The spectral gap from a supersymmetric partner

(a) On the line let W = x³/4 + 3x|x| + 2x and H₋ = −d²/dx² + W² − W′. Bound the gap Δ above its ground state.
(b) As in (a), with W = x³ + 3x|x| + 2x.
(c) As in (a), with W = 3x³/2 + 3x|x| + 2x.

Bounds are rounded outwards (lower ones down, upper ones up). Percentages come from the rounded numbers as printed.

(a) With Q = d/dx + W, H₋ = Q†Q annihilates the normalizable exp(−∫W). QQ† has the same spectrum without that zero, so Δ is the lowest level of H = QQ† = −d²/dx² + V, with V = W² + W′. V and its ground state are even, so only x > 0 is written. For x > 0, V = x⁶/16 + 3x⁵/2 + 10x⁴ + 12x³ + 19x²/4 + 6x + 2.

As H = H₋ + 2W′ and
  2W′ − 4 = 3x²/2 + 12x ≥ 0
the Bakry–Émery bound is Δ ≥ 4.

For real w(x), integrating ‖ψ′ + wψ‖² by parts gives H = A†A + U, with A = d/dx + w and U = V + w′ − w² (w(0) = 0 leaves no boundary term). As A†A ≥ 0, Δ ≥ inf U, and a number lies under U if the difference can be written with no negative term.

With w = ax, U = x⁶/16 + 3x⁵/2 + 10x⁴ + 12x³ + (19/4 − a²)x² + 6x + a + 2, and inf U is largest near a = 5.04. For w = 5x,
  w′ = 5 and w² = 25x²
  U = x⁶/16 + 3x⁵/2 + 10x⁴ + 12x³ − 81x²/4 + 6x + 7
  U − 7 = x(x − 1/2)²(x³/16 + 25x²/16 + 739x/64 + 741/32) + 5x²/256 + 27x/128 ≥ 0
so Δ ≥ 7.

No orthogonality is needed for an upper bound on the partner. The state ψ = e^(−a²x²/2) has ⟨xⁿ⁺²⟩/⟨xⁿ⟩ = (n + 1)/(2a²) and ⟨x⟩ = 1/(√π·a), and kinetic energy a²/2. So ⟨H⟩ = a²/2 + 15/(128a⁶) + 3/(√π·a⁵) + 15/(2a⁴) + 12/(√π·a³) + 19/(8a²) + 6/(√π·a) + 2, which has a minimum near a = 2.30, and a = 9/4 gives Δ ≤ 81/32 + 160/177147 + 1024/(19683√π) + 640/2187 + 256/(243√π) + 38/81 + 8/(3√π) + 2 < 7.423.

So 7.000 ≤ Δ ≤ 7.423, a gap of 5.7% of Δ itself. Numerically (uncertified) Δ ≈ 7.4106. On the same scale the lower bounds 4.000 and 7.000 miss it by 46% and 5.5%, and the upper by 0.17%.

(b) For x > 0, V = x⁶ + 6x⁵ + 13x⁴ + 12x³ + 7x² + 6x + 2.

As H = H₋ + 2W′ and
  2W′ − 4 = 6x² + 12x ≥ 0
the Bakry–Émery bound is Δ ≥ 4.

With w = ax, U = x⁶ + 6x⁵ + 13x⁴ + 12x³ + (7 − a²)x² + 6x + a + 2, and inf U is largest near a = 5.38. For w = 107x/20,
  w′ = 107/20 and w² = 11449x²/400
  U = x⁶ + 6x⁵ + 13x⁴ + 12x³ − 8649x²/400 + 6x + 147/20
  U − 147/20 = x⁶ + 6x⁵ + 13x⁴ + 12x³ − 8649x²/400 + 6x = x²(x − 1/2)²(x² + 7x + 79/4) + 30x(x − 166/375)² + 1138x/9375 ≥ 0
so Δ ≥ 147/20 = 7.35.

The state ψ = e^(−a²x²/2) has ⟨xⁿ⁺²⟩/⟨xⁿ⟩ = (n + 1)/(2a²) and ⟨x⟩ = 1/(√π·a), and kinetic energy a²/2. So ⟨H⟩ = a²/2 + 15/(8a⁶) + 12/(√π·a⁵) + 39/(4a⁴) + 12/(√π·a³) + 7/(2a²) + 6/(√π·a) + 2, which has a minimum near a = 2.40, and a = 7/3 gives Δ ≤ 49/18 + 10935/941192 + 2916/(16807√π) + 3159/9604 + 324/(343√π) + 9/14 + 18/(7√π) + 2 < 7.788.

So 7.350 ≤ Δ ≤ 7.788, a gap of 5.6% of Δ itself. Numerically (uncertified) Δ ≈ 7.7652. On the same scale the lower bounds 4.000 and 7.350 miss it by 48% and 5.3%, and the upper by 0.29%.

(c) For x > 0, V = 9x⁶/4 + 9x⁵ + 15x⁴ + 12x³ + 17x²/2 + 6x + 2.

As H = H₋ + 2W′ and
  2W′ − 4 = 9x² + 12x ≥ 0
the Bakry–Émery bound is Δ ≥ 4.

With w = kx³ + bx² + ax, U = (9/4 − k²)x⁶ + (9 − 2bk)x⁵ + (−2ak − b² + 15)x⁴ + (12 − 2ab)x³ + (−a² + 3k + 17/2)x² + (2b + 6)x + a + 2, and inf U is largest near a = 5.72, b = −0.802 and k = 1.50. For w = 3x³/2 − x² + 23x/4,
  w′ = 9x²/2 − 2x + 23/4 and w² = 9x⁶/4 − 3x⁵ + 73x⁴/4 − 23x³/2 + 529x²/16
  U = 12x⁵ − 13x⁴/4 + 47x³/2 − 321x²/16 + 4x + 31/4
  U − 23/3 = (x − 2/5)²(12x³ + 127x²/20 + 1333x/50 + 21517/116000) + (297/4640)(x − 206/225)² ≥ 0
so Δ ≥ 23/3 > 7.666.

The state ψ = e^(−a²x²/2) has ⟨xⁿ⁺²⟩/⟨xⁿ⟩ = (n + 1)/(2a²) and ⟨x⟩ = 1/(√π·a), and kinetic energy a²/2. So ⟨H⟩ = a²/2 + 135/(32a⁶) + 18/(√π·a⁵) + 45/(4a⁴) + 12/(√π·a³) + 17/(4a²) + 6/(√π·a) + 2, which has a minimum near a = 2.46, and a = 5/2 gives Δ ≤ 25/8 + 54/3125 + 576/(3125√π) + 36/125 + 96/(125√π) + 17/25 + 12/(5√π) + 2 < 8.002.

So 7.666 ≤ Δ ≤ 8.002, a gap of 4.2% of Δ itself. Numerically (uncertified) Δ ≈ 7.9835. On the same scale the lower bounds 4.000 and 7.666 miss it by 50% and 4.0%, and the upper by 0.23%.